Rabi model with a Kerr term: lowest level of a sector

A doublet (σz = ±1, σ₊ = σ₋† = |↑⟩⟨↓|) couples to an untruncated oscillator a. In units of a's quantum,
H = a†a + 0.1σz + 0.25a†²a² + 0.8(a + a†)(σ₊ + σ₋).
Enclose the lowest energy E among the states that H connects to |0,↓⟩ (no quanta).

Bounds, which may include a small safety margin, are rounded outwards (lower ones down, upper ones up). Gaps, misses and percentage errors come from the printed numbers.

aσ₊ annihilates |0,↓⟩, and a†σ₊ and a†σ₋ alternately generate |0,↓⟩, |1,↑⟩, |2,↓⟩, |3,↑⟩, |4,↓⟩, …. In this chain d(n) = ⟨n|H|n⟩ and β(n) = ⟨n−1|H|n⟩², counting sites from 0.
|2j,↓⟩: d(2j) = 2j − 0.1 + 0.25(2j)(2j−1) = j² + 1.5j − 0.1, β(2j) = 0.64(2j).
|2j+1,↑⟩: d(2j+1) = (2j+1) + 0.1 + 0.25(2j+1)(2j) = j² + 2.5j + 1.1, β(2j+1) = 0.64(2j+1).
Thus d = −0.1, 1.1, 2.4, 4.6, 6.9, 10.1, 13.4, 17.6, … and β = 0, 0.64, 1.28, 1.92, 2.56, 3.2, 3.84, 4.48, ….

For any weight q > 0, a link can lower the energy by at most qψ(n)² + (β/q)ψ(n−1)², by a completed square. So H ≥ diag R, with R(n) = d(n) − q(n) − β(n+1)/q(n+1) and q(0) = 0. The weights q(2j) = 1.25(2j) and q(2j+1) = 1.25(2j+1) give
R(2j) = j² + 1.5j − 0.1 − 1.25(2j) − 0.512 = j² − j − 0.612,
R(2j+1) = j² + 2.5j + 1.1 − 1.25(2j+1) − 0.512 = j² − 0.662.
So R = −0.612, −0.662, −0.612, 0.338, 1.388, … and E ≥ R(1) = −0.662.

Now keep sites 0 to 4 exact. For the tail, q(2j) = 1.6(2j) and q(2j+1) = 1.6(2j+1) give
R(2j) = j² + 1.5j − 0.1 − 1.6(2j) − 0.4 = j² − 1.7j − 0.5,
R(2j+1) = j² + 2.5j + 1.1 − 1.6(2j+1) − 0.4 = j² − 0.7j − 0.9.
Beyond site 4, R(n) ≥ R(5) = 1.7 ≥ x = −0.621, so there the pivots of H − x, eliminated inwards by p(n) = d(n) − x − β(n+1)/p(n+1), are at least q(n). From q(5) = 8, rounding down:
p(4): 7.521 − 3.2/8 → 7.121
p(3): 5.221 − 2.56/7.121 → 4.861
p(2): 3.021 − 1.92/4.861 → 2.626
p(1): 1.721 − 1.28/2.626 → 1.233
p(0): 0.521 − 0.64/1.233 → 0.001
All are positive, so E ≥ −0.621. The state ψ = (50, −32, 14, −4, 1) has Σψ² = 3737 and Σdψ² = −250 + 1126.4 + 470.4 + 73.6 + 6.9 = 1427.3, and the links subtract 2(1600√0.64 + 448√1.28 + 56√1.92 + 4√2.56) ≥ 3741.7, so ⟨H⟩ ≤ (1427.3 − 3741.7)/3737 ≤ −0.619.

The coupling lowers the level by S = d(0) − E ≈ 0.520. Each row is a separate certificate, whose pivots keep more digits than the worked ones.
last site kept | lower (pivots) | upper (chain cut there) | gap/S | time
1 | −1.20 (tail) | −0.49 | 1.4 | 3 ms
2 | −0.620 | −0.601 | 0.037 | 3 ms
3 | −0.6198 | −0.6181 | 0.0033 | 3 ms
4 | −0.619550 | −0.619469 | 1.6e-4 | 4 ms
5 | −0.6195310 | −0.6195285 | 4.8e-6 | 3 ms
6 | −0.619530253 | −0.619530203 | 9.6e-8 | 4 ms
(tail): set by the least R further out.

The bound −0.662 misses by 8.2% of S, of which 95.3% is ⟨R⟩ − R(1) and 4.7% the dropped squares. Uncertified, ⟨a†a⟩ ≈ 0.397 and ⟨σz⟩ ≈ −0.432.

Second-order perturbation theory about site 0 gives −0.1 − 0.64/1.2 ≈ −0.63333, which is too low by 2.7% of S. Fourth order adds (0.64/1.2²)(0.64/1.2 − 1.28/2.5) ≈ 0.00948, and the sum, −0.62385, is too low by 0.83% of S. Without the odd links (rotating-wave approximation) the lowest level is the unpaired |0,↓⟩, at −0.1, which is too high by 100% of S.

With the couplings scaled by λ, new round weights, and the miss and S taken from each row's upper bound:
λ | bound from the least R | E | its miss/S
0.25 | −0.14000 | [−0.13330, −0.13329] | 20%
0.5 | −0.2600 | [−0.2327, −0.2326] | 21%
1.5 | −1.3000 | [−1.2230, −1.2229] | 6.9%
2 | −2.198 | [−1.995, −1.994] | 11%
3 | −4.340 | [−3.906, −3.905] | 11%